Gap of a frustration-free condensate with 3 modes

N bosons with annihilators a, b, c have the Hamiltonian H/N, where H = B₁†B₁ + 2B₂†B₂ + B₃†B₃ + 2B₄†B₄ + B₅†B₅ + B₆†B₆ and
B₁ = a² − bc
B₂ = a² − c²
B₃ = ac − b²
B₄ = ac − bc
B₅ = ac − c²
B₆ = bc − c²
Bound the least nonzero level Δ as N → ∞.

All bounds are rounded outwards (lower ones down, upper ones up). The percentage width comes from the printed bounds.

H is a sum of positive terms hᵢⱼ, one for each pair of particles. On monomials in the creation operators it acts by differentiation, and is an integer matrix. Two particles: H = [[6,0,0,−1,−4], [0,4,−2,−2,−2], [0,−1,2,0,0], [−2,−2,0,4,−2], [−4,−1,0,−1,8]] on a²,ac,b²,bc,c²; and H = 0 on any other pair. So a pair term has norm at most 11.301.

Upper bounds. A condensate φ on which every B vanishes has zero energy. Move one boson to an eigenvector of the weighted sum of ∇B∇Bᵀ/|φ|². That state is an eigenstate of H/N up to an error of order 1/√N, so each nonzero eigenvalue x is at least Δ. For example, by amplitudes a:b:c,
1:1:1 has [[16,−6,−10], [−6,8,−2], [−10,−2,12]]/3, x(3x² − 36x + 92) = 0, so Δ ≤ (18 − 4√3)/3 ≤ 3.6906.

Lower bounds. H² sums products of pair terms that coincide (≥ 0), share one particle (T) or are disjoint (R ≥ 0). If T + tR ≥ κH for n particles and some fixed t, averaging over the n-subsets of N particles gives T + tR(n − 3)/(N − 3) ≥ κH(N − 2)/(n − 2). For large N the left side is at most H², so Δ ≥ κ/(n − 2). For n = 3, κ is the least generalized eigenvalue away from the zero mode. On the class of connected states on which H acts:
a³,a²b,a²c,ab²,abc,ac²,b³,b²c,bc²,c³: H = [[18,0,0,0,−1,−4,0,0,0,0], [0,6,0,0,0,0,0,−2,−4,0], [0,0,14,−2,−2,−2,0,0,−2,−12], [0,0,−2,2,0,0,0,0,0,0], [−6,0,−4,0,8,−2,−6,−4,−2,0], [−12,0,−2,0,−1,16,0,−2,−4,−6], [0,0,0,0,−1,0,6,0,0,0], [0,−2,0,0,−2,−2,0,10,−2,0], [0,−4,−2,0,−1,−4,0,−2,16,−6], [0,0,−4,0,0,−2,0,0,−2,24]], T = [[216,0,0,0,−16,−80,6,12,18,24], [0,2,8,0,2,20,0,−12,−30,24], [0,8,162,−20,−26,−16,12,16,−12,−270], [0,0,−20,2,2,2,0,0,4,24], [−96,4,−52,4,48,12,−48,−36,−4,72], [−240,20,−16,2,6,210,6,−28,−78,−132], [6,0,4,0,−8,2,24,0,0,0], [36,−12,16,0,−18,−28,0,66,−24,18], [54,−30,−12,4,−2,−78,0,−24,178,−156], [24,8,−90,8,12,−44,0,6,−52,396]], κ = −2.217
That proves nothing.

Lower bounds on Δ as n grows. Knabe's version uses only the n-particle gap ε and the pair term's norm, and the other columns are κ/(n − 2):
n | largest matrix | gap ε of H ≥ | Knabe (ε − 11.301)/(n − 2) | t = 0 | t = 1 | t = 100 | seconds
3 | 10 | 1.868 | none | fails (≈ −2.2) | fails (≈ −2.2) | fails (≈ −2.2) | 0.01
4 | 15 | 5.364 | none | fails (≈ −0.89) | 0.399 | 2.32 | 0.02
5 | 21 | 10.31 | none | 0.109 | 1.84 | 3.663 | 0.03
7 | 36 | 20.29 | 1.7978 | 1.20 | 2.90 | 3.678 | 0.03
10 | 66 | 31.69 | 2.54 | 1.73 | 3.22 | 3.6837 | 0.04
15 | 136 | 50.28 | 2.99 | 2.09 | 3.41 | 3.6866 | 0.09
25 | 351 | 87.26 | 3.30 | 2.33 | 3.53 | 3.6884 | 0.7

So 3.6884 ≤ Δ ≤ 3.6906, a width of 0.060% of the upper bound. A worst state (uncertified) at n = 25, t = 100 has mean composition 32:35:33%, against 33:33:33% (100% in all before rounding) for the best condensate above.